A lower bound worked in full for silyldiazomethane (H₃SiCHNN), (4e, 4o)

The model geometry is C1, with these bond lengths in Å: N1–N2 1.13; C–N2 1.30; Si–C 1.86; C–H1 1.08; Si–H2 1.49; Si–H3 1.49; Si–H4 1.49. Angles: N1–N2–C 180°, N2–C–Si 121°, H1–C–Si 124°, H2–Si–C 113°, H3–Si–C 109°, H4–Si–C 108°. Dihedrals: N2–C–Si–H2 −95°, H3–Si–C–N2 25°, H4–Si–C–N2 145°, H1–C–Si–H2 84°. H is the Coulomb Hamiltonian of 4 electrons in the 4 natural orbitals of a singlet CASSCF/cc-pVDZ solution, with 17 inner orbitals kept full.

Orbitals (main atomic weights):
1: π(N1–N2); N1 2p 63%, N2 2p 25%
2: π(N1–N2); N2 2p 52%, N1 2p 44%
3: π*(N1–N2); N1 2p 54%, N2 2p 41%
4: π*(N1–N2, C–N2); N2 2p 40%, N1 2p 36%

With E_pq = Σ_σ a†_pσ a_qσ, and leaving out the constant energy of the nuclei and inner orbitals, H = Σ h_pq E_pq + ½ Σ (pq|rs)(E_pq E_rs − δ_qr E_ps). The integrals below, rounded to whole millihartrees (mEh), define this finite model, whose lower bounds say nothing about the continuum. Those not related to them by permutation symmetry are zero.
h₁₁ = −2029, h₂₂ = −2139, h₃₃ = −1760, h₄₄ = −1568, h₁₄ = −163, h₂₃ = 82
(11|11) = 537, (22|22) = 563, (33|33) = 622, (44|44) = 538, (11|22) = 494, (11|33) = 519, (11|44) = 515, (22|33) = 574, (22|44) = 496, (33|44) = 529
(12|12) = 20, (13|13) = 17, (14|14) = 158, (23|23) = 177, (24|24) = 15, (34|34) = 21
(11|14) = 91, (11|23) = −52, (12|13) = −7, (12|24) = 1, (12|34) = −18, (13|24) = −14, (13|34) = 6, (14|22) = 31, (14|23) = −132, (14|33) = 63, (14|44) = 44, (22|23) = 5, (23|33) = −28, (23|44) = −6

Enclose its lowest singlet energy E by a trial state and a certificate short enough to check.

Energy bounds are rounded outwards (lower ones down, upper ones up), and floors on eigenvalues and the certificate's constant are rounded down. Gaps come from the printed energies.

The determinant Φ with occupations |2200⟩ has E₀ = 2h₁₁ + 2h₂₂ + (11|11) + (22|22) + 4(11|22) − 2(12|12) = −5300. These orthogonal functions have its spin:
E₃₂E₄₁Φ, with squared norm 4 and coupling to Φ −2(13|24) + 4(14|23) = −500
E₃₂²Φ/2, with coupling to Φ (23|23) = 177, lies −2h₂₂ + 2h₃₃ − (22|22) + (33|33) − 4(11|22) + 4(11|33) + 2(12|12) − 2(13|13) = 923 above it
E₄₁²Φ/2, with coupling to Φ (14|14) = 158
E₃₁²E₄₂²Φ/4, with coupling to Φ 0
On Φ and these, H − E₀ has the lower triangle [0; −500, 4918; 177, −492, 923; 158, −492, 0, 941; 0, −500, 158, 177, 1878]. The coefficients 1, 0.07, −0.15, −0.13, 0.04 give E ≤ −5300 − 87.657/1.0606 ≤ −5382.64. Full CI, which is numerically exact, gives E ≤ −5384.987, so the correlation energy E₀ − E is 84.987 mEh.

On 4 electrons, H is a sum over pairs of K = (h + h′)/3 + v, where h and h′ act on the pair's two electrons and v is their repulsion. A singlet has on average 3 singlet and 3 triplet pairs. Each costs at least K's lowest eigenvalue for its spin (the D condition). The normalized pair 11 has 2×(−2029)/3 + 537 = −815.7, and 12 has (−2029 − 2139)/3 + 494 ± 20. Here are K's blocks, as rounded lower triangles, each with a floor on its eigenvalues that was proved by exact elimination.
Singlet 11, 14, 22, 23, 33, 44: [−815.7; 51.9, −526.0; 20.0, 1.4, −863.0; −9.9, −32.0, 45.7, −548.7; 17.0, 8.5, 177.0, −0.9, −551.3; 158.0, −14.6, 15.0, 0, 21.0, −507.3] ≥ −949.1
Singlet 12, 13, 24, 34: [−875.3; −31.7, −727.0; −22.3, −150.0, −724.7; −146.0, 14.7, 21.3, −559.3] ≥ −943.4
Triplet 12, 13, 24, 34: [−915.3; −17.7, −761.0; 24.3, 114.0, −754.7; 118.0, −2.7, 21.3, −601.3] ≥ −960.7
Triplet 14, 23: [−842.0; −4.0, −902.7] ≥ −903.0
So E ≥ −3×949.1 − 3×960.7 = −5729.4, a gap of 405% of the correlation energy.

Holes give the Q condition. The full shell has the Fock elements F₁₁ = −2029 + 537 + 2×494 − 20 + 2×519 − 17 + 2×515 − 158 = 1369, F₂₂ = −2139 + 563 + 2×494 − 20 + 2×574 − 177 + 2×496 − 15 = 1340, F₃₃ = −1760 + 622 + 2×519 − 17 + 2×574 − 177 + 2×529 − 21 = 1891, F₄₄ = −1568 + 538 + 2×515 − 158 + 2×496 − 15 + 2×529 − 21 = 1856, F₁₄ = 153 and F₂₃ = −50, and the energy tr(h + F) = −1040. Its 4 holes have −F for h and the same repulsion, and form 3 singlet and 3 triplet pairs.
Singlet 11, 14, 22, 23, 33, 44: [−375.7; 56.6, −402.0; 20.0, 1.4, −330.3; −9.9, −32.0, 30.6, −326.0; 17.0, 8.5, 177.0, −16.0, −638.7; 158.0, −9.9, 15.0, 0, 21.0, −699.3] ≥ −768.6
Singlet 12, 13, 24, 34: [−389.0; −42.3, −550.7; −19.0, −150.0, −554.3; −146.0, 18.0, 10.7, −699.0] ≥ −757.2
Triplet 12, 13, 24, 34: [−429.0; −28.3, −584.7; 21.0, 114.0, −584.3; 118.0, −6.0, 10.7, −741.0] ≥ −780.7
Triplet 14, 23: [−718.0; −4.0, −680.0] ≥ −718.5
So E ≥ −1040 − 3×768.6 − 3×780.7 = −5687.9, a gap of 356%.

Subtracting squares first does better. Let γ_pq = ⟨E_pq⟩ and Γ_pq,rs = Σ_στ ⟨a†_pσ a†_qτ a_sτ a_rσ⟩ = Γ_qp,sr = Γ_rs,pq in a real state, so that ⟨H⟩ = Σ h_pq γ_pq + ½ Σ (pr|qs) Γ_pq,rs. ‖B‖² is ⟨B†B⟩ summed over any spin components, and P†_pq = a†_p↑a†_q↓ + a†_q↑a†_p↓ (one term if p = q).
s₁ = ‖E₂₃ − 0.98E₁₄ + 0.32E₃₂ − 0.29E₄₁‖² = 0.0841γ₁₁ + 0.1024γ₂₂ + γ₃₃ + 0.9604γ₄₄ + 1.0445Γ₁₄,₄₁ + 1.1024Γ₂₃,₃₂ + 0.5684Γ₁₁,₄₄ − 1.2072Γ₁₂,₄₃ − 2.1456Γ₁₃,₄₂ + 0.64Γ₂₂,₃₃
s₂ = ‖P†₂₂ + 0.61P†₂₃ + 0.17P†₃₃‖² = 1.7731 − 1.3721γ₂₂ − 0.401γ₃₃ − 1.4274γ₂₃ + 0.5Γ₂₂,₂₂ + 0.3721Γ₂₃,₂₃ + 0.3721Γ₂₃,₃₂ + 0.01445Γ₃₃,₃₃ + 1.22Γ₂₂,₂₃ + 0.17Γ₂₂,₃₃ + 0.2074Γ₂₃,₃₃
s₃ = ‖E₂₁ − 0.83E₃₄ − 0.16E₁₃‖² = γ₁₁ + 0.0256γ₃₃ + 0.6889γ₄₄ + Γ₁₂,₂₁ + 0.0256Γ₁₃,₃₁ + 0.6889Γ₃₄,₄₃ − 0.32Γ₁₁,₂₃ − 1.66Γ₁₃,₂₄ + 0.2656Γ₁₄,₃₃
s₄ = ‖P†₁₁ + 0.42P†₁₄ + 0.12P†₄₄‖² = 1.3672 − 1.1764γ₁₁ − 0.1908γ₄₄ − 0.9408γ₁₄ + 0.5Γ₁₁,₁₁ + 0.1764Γ₁₄,₁₄ + 0.1764Γ₁₄,₄₁ + 0.0072Γ₄₄,₄₄ + 0.84Γ₁₁,₁₄ + 0.12Γ₁₁,₄₄ + 0.1008Γ₁₄,₄₄
s₅ = ‖P†₂₂ + 0.72P†₁₁ + 0.22P†₃₃ + 0.15P†₄₄‖² = 1.5893 − 0.5184γ₁₁ − γ₂₂ − 0.0484γ₃₃ − 0.0225γ₄₄ + 0.2592Γ₁₁,₁₁ + 0.5Γ₂₂,₂₂ + 0.0242Γ₃₃,₃₃ + 0.01125Γ₄₄,₄₄ + 0.72Γ₁₁,₂₂ + 0.1584Γ₁₁,₃₃ + 0.108Γ₁₁,₄₄ + 0.22Γ₂₂,₃₃ + 0.15Γ₂₂,₄₄ + 0.033Γ₃₃,₄₄
s₆ = ‖P†₁₂ − 0.21P†₁₃ − 0.18P†₃₄ + 0.15P†₂₄‖² = 2.198 − 1.0441γ₁₁ − 1.0225γ₂₂ − 0.0765γ₃₃ − 0.0549γ₄₄ − 0.3756γ₁₄ + 0.474γ₂₃ + Γ₁₂,₁₂ + Γ₁₂,₂₁ + 0.0441Γ₁₃,₁₃ + 0.0441Γ₁₃,₃₁ + 0.0225Γ₂₄,₂₄ + 0.0225Γ₂₄,₄₂ + 0.0324Γ₃₄,₃₄ + 0.0324Γ₃₄,₄₃ − 0.42Γ₁₂,₁₃ + 0.3Γ₁₂,₂₄ − 0.42Γ₁₂,₃₁ − 0.36Γ₁₂,₃₄ + 0.3Γ₁₂,₄₂ − 0.36Γ₁₂,₄₃ − 0.063Γ₁₃,₂₄ + 0.0756Γ₁₃,₃₄ − 0.063Γ₁₃,₄₂ + 0.0756Γ₁₃,₄₃ − 0.054Γ₂₄,₃₄ − 0.054Γ₂₄,₄₃
s₇ = ‖E₂₄ − 0.52E₁₃‖² = 0.2704γ₃₃ + γ₄₄ + 0.2704Γ₁₃,₃₁ + Γ₂₄,₄₂ − 1.04Γ₁₄,₃₂
s₈ = ‖E₁₄ + 0.97E₂₃ + 0.02E₃₂ − 0.01E₄₁‖² = 0.0001γ₁₁ + 0.0004γ₂₂ + 0.9409γ₃₃ + γ₄₄ + 1.0001Γ₁₄,₄₁ + 0.9413Γ₂₃,₃₂ − 0.02Γ₁₁,₄₄ + 0.0206Γ₁₂,₄₃ + 1.9396Γ₁₃,₄₂ + 0.0388Γ₂₂,₃₃
s₉ = ‖E₁₃ − 0.19E₃₄ + 0.01E₂₁‖² = 0.0001γ₁₁ + γ₃₃ + 0.0361γ₄₄ + 0.0001Γ₁₂,₂₁ + Γ₁₃,₃₁ + 0.0361Γ₃₄,₄₃ + 0.02Γ₁₁,₂₃ − 0.0038Γ₁₃,₂₄ − 0.38Γ₁₄,₃₃

In ⟨H⟩ − 193s₁ − 78.1s₂ − 47.7s₃ − 137.7s₄ − 23s₅ − 22s₆ − 56.9s₇ − 32s₈ − 8s₉, these coefficients change:
constant: −1.7731×78.1 − 1.3672×137.7 − 1.5893×23 − 2.198×22 ≥ −411.66
γ₁₁: −2029 − 0.0841×193 − 47.7 + 1.1764×137.7 + 0.5184×23 + 1.0441×22 − 0.0001×32 − 0.0001×8 ≈ −1896.05
γ₂₂: −2139 − 0.1024×193 + 1.3721×78.1 + 23 + 1.0225×22 − 0.0004×32 ≈ −2006.12
γ₃₃: −1760 − 193 + 0.401×78.1 − 0.0256×47.7 + 0.0484×23 + 0.0765×22 − 0.2704×56.9 − 0.9409×32 − 8 ≈ −1973.6
γ₄₄: −1568 − 0.9604×193 − 0.6889×47.7 + 0.1908×137.7 + 0.0225×23 + 0.0549×22 − 56.9 − 32 − 0.0361×8 ≈ −1847.41
γ₁₄: −326 + 0.9408×137.7 + 0.3756×22 ≈ −188.19
γ₂₃: 164 + 1.4274×78.1 − 0.474×22 ≈ 265.05
Γ₁₁,₁₁: 268.5 − 0.5×137.7 − 0.2592×23 ≈ 193.69
Γ₁₂,₁₂: 494 − 22 = 472
Γ₁₂,₂₁: 20 − 47.7 − 22 − 0.0001×8 ≈ −49.7
Γ₁₃,₁₃: 519 − 0.0441×22 ≈ 518.03
Γ₁₃,₃₁: 17 − 0.0256×47.7 − 0.0441×22 − 0.2704×56.9 − 8 ≈ −8.58
Γ₁₄,₁₄: 515 − 0.1764×137.7 ≈ 490.71
Γ₁₄,₄₁: 158 − 1.0445×193 − 0.1764×137.7 − 1.0001×32 ≈ −99.88
Γ₂₂,₂₂: 281.5 − 0.5×78.1 − 0.5×23 = 230.95
Γ₂₃,₂₃: 574 − 0.3721×78.1 ≈ 544.94
Γ₂₃,₃₂: 177 − 1.1024×193 − 0.3721×78.1 − 0.9413×32 ≈ −94.95
Γ₂₄,₂₄: 496 − 0.0225×22 ≈ 495.51
Γ₂₄,₄₂: 15 − 0.0225×22 − 56.9 ≈ −42.4
Γ₃₃,₃₃: 311 − 0.01445×78.1 − 0.0242×23 ≈ 309.31
Γ₃₄,₃₄: 529 − 0.0324×22 ≈ 528.29
Γ₃₄,₄₃: 21 − 0.6889×47.7 − 0.0324×22 − 0.0361×8 ≈ −12.86
Γ₄₄,₄₄: 269 − 0.0072×137.7 − 0.01125×23 ≈ 267.75
Γ₁₁,₁₄: 182 − 0.84×137.7 ≈ 66.33
Γ₁₁,₂₂: 20 − 0.72×23 = 3.44
Γ₁₁,₂₃: −14 + 0.32×47.7 − 0.02×8 ≈ 1.1
Γ₁₁,₃₃: 17 − 0.1584×23 ≈ 13.36
Γ₁₁,₄₄: 158 − 0.5684×193 − 0.12×137.7 − 0.108×23 + 0.02×32 ≈ 29.93
Γ₁₂,₁₃: −104 + 0.42×22 = −94.76
Γ₁₂,₂₄: 2 − 0.3×22 = −4.6
Γ₁₂,₃₁: −14 + 0.42×22 = −4.76
Γ₁₂,₃₄: −28 + 0.36×22 = −20.08
Γ₁₂,₄₂: 62 − 0.3×22 = 55.4
Γ₁₂,₄₃: −264 + 1.2072×193 + 0.36×22 − 0.0206×32 ≈ −23.75
Γ₁₃,₂₄: −36 + 1.66×47.7 + 0.063×22 + 0.0038×8 ≈ 44.6
Γ₁₃,₃₄: 12 − 0.0756×22 ≈ 10.34
Γ₁₃,₄₂: −264 + 2.1456×193 + 0.063×22 − 1.9396×32 ≈ 89.42
Γ₁₃,₄₃: 126 − 0.0756×22 ≈ 124.34
Γ₁₄,₃₂: −28 + 1.04×56.9 ≈ 31.18
Γ₁₄,₃₃: 12 − 0.2656×47.7 + 0.38×8 ≈ 2.37
Γ₁₄,₄₄: 88 − 0.1008×137.7 ≈ 74.12
Γ₂₂,₂₃: 10 − 1.22×78.1 ≈ −85.28
Γ₂₂,₃₃: 177 − 0.64×193 − 0.17×78.1 − 0.22×23 − 0.0388×32 ≈ 33.9
Γ₂₂,₄₄: 15 − 0.15×23 = 11.55
Γ₂₃,₃₃: −56 − 0.2074×78.1 ≈ −72.2
Γ₂₄,₃₄: −12 + 0.054×22 ≈ −10.81
Γ₂₄,₄₃: 0.054×22 ≈ 1.19
Γ₃₃,₄₄: 21 − 0.033×23 ≈ 20.24
Sharing each, unrounded, among its equal moments gives new integrals, and a new K.
Singlet 11, 14, 22, 23, 33, 44: [−876.66; 2.55, −856.99; 3.44, 1.41, −875.51; 0.78, −2.41, 2.17, −876.58; 13.36, 1.68, 33.90, 11.42, −697.10; 29.93, 8.05, 11.55, 0, 20.24, −696.11] ≥ −882.36
Singlet 12, 13, 24, 34: [−878.42; −5.58, −780.43; −5.96, 67.01, −831.40; −21.91, 35.97, 39.36, −758.24] ≥ −882.36
Triplet 12, 13, 24, 34: [−779.02; −0.82, −763.28; 1.36, −22.41, −746.61; 1.83, −25.64, 38.18, −732.52] ≥ −779.12
Triplet 14, 23: [−657.23; −33.59, −686.69] ≥ −708.64
So E ≥ −411.66 − 3×882.36 − 3×779.12 = −5396.10, a gap of 13%, and with the short trial state −5396.10 ≤ E ≤ −5382.64.

What each square buys, with the weights optimized afresh each time:
square | E ≥ with those up to it | E ≥ with all but it
s₁ | −5541.7 | −5655
s₂ | −5521.4 | −5453.6
s₃ | −5481.6 | −5437.3
s₄ | −5438.3 | −5458.6
s₅ | −5413.4 | −5425.5
s₆ | −5407.0 | −5411.6
s₇ | −5401.2 | −5405.5
s₈ | −5396.8 | −5400.5
s₉ | −5395.4 | −5396.8

A semidefinite program over all squares of aa, a†a† and a†a (DQG) certifies −5387.93 (a gap of 3.5%, in 0.05 s). Adding T1 and T2′, the sums of two squares of cubic operators whose three-electron terms cancel, gives −5385.706 (a gap of 0.85%, in 0.1 s).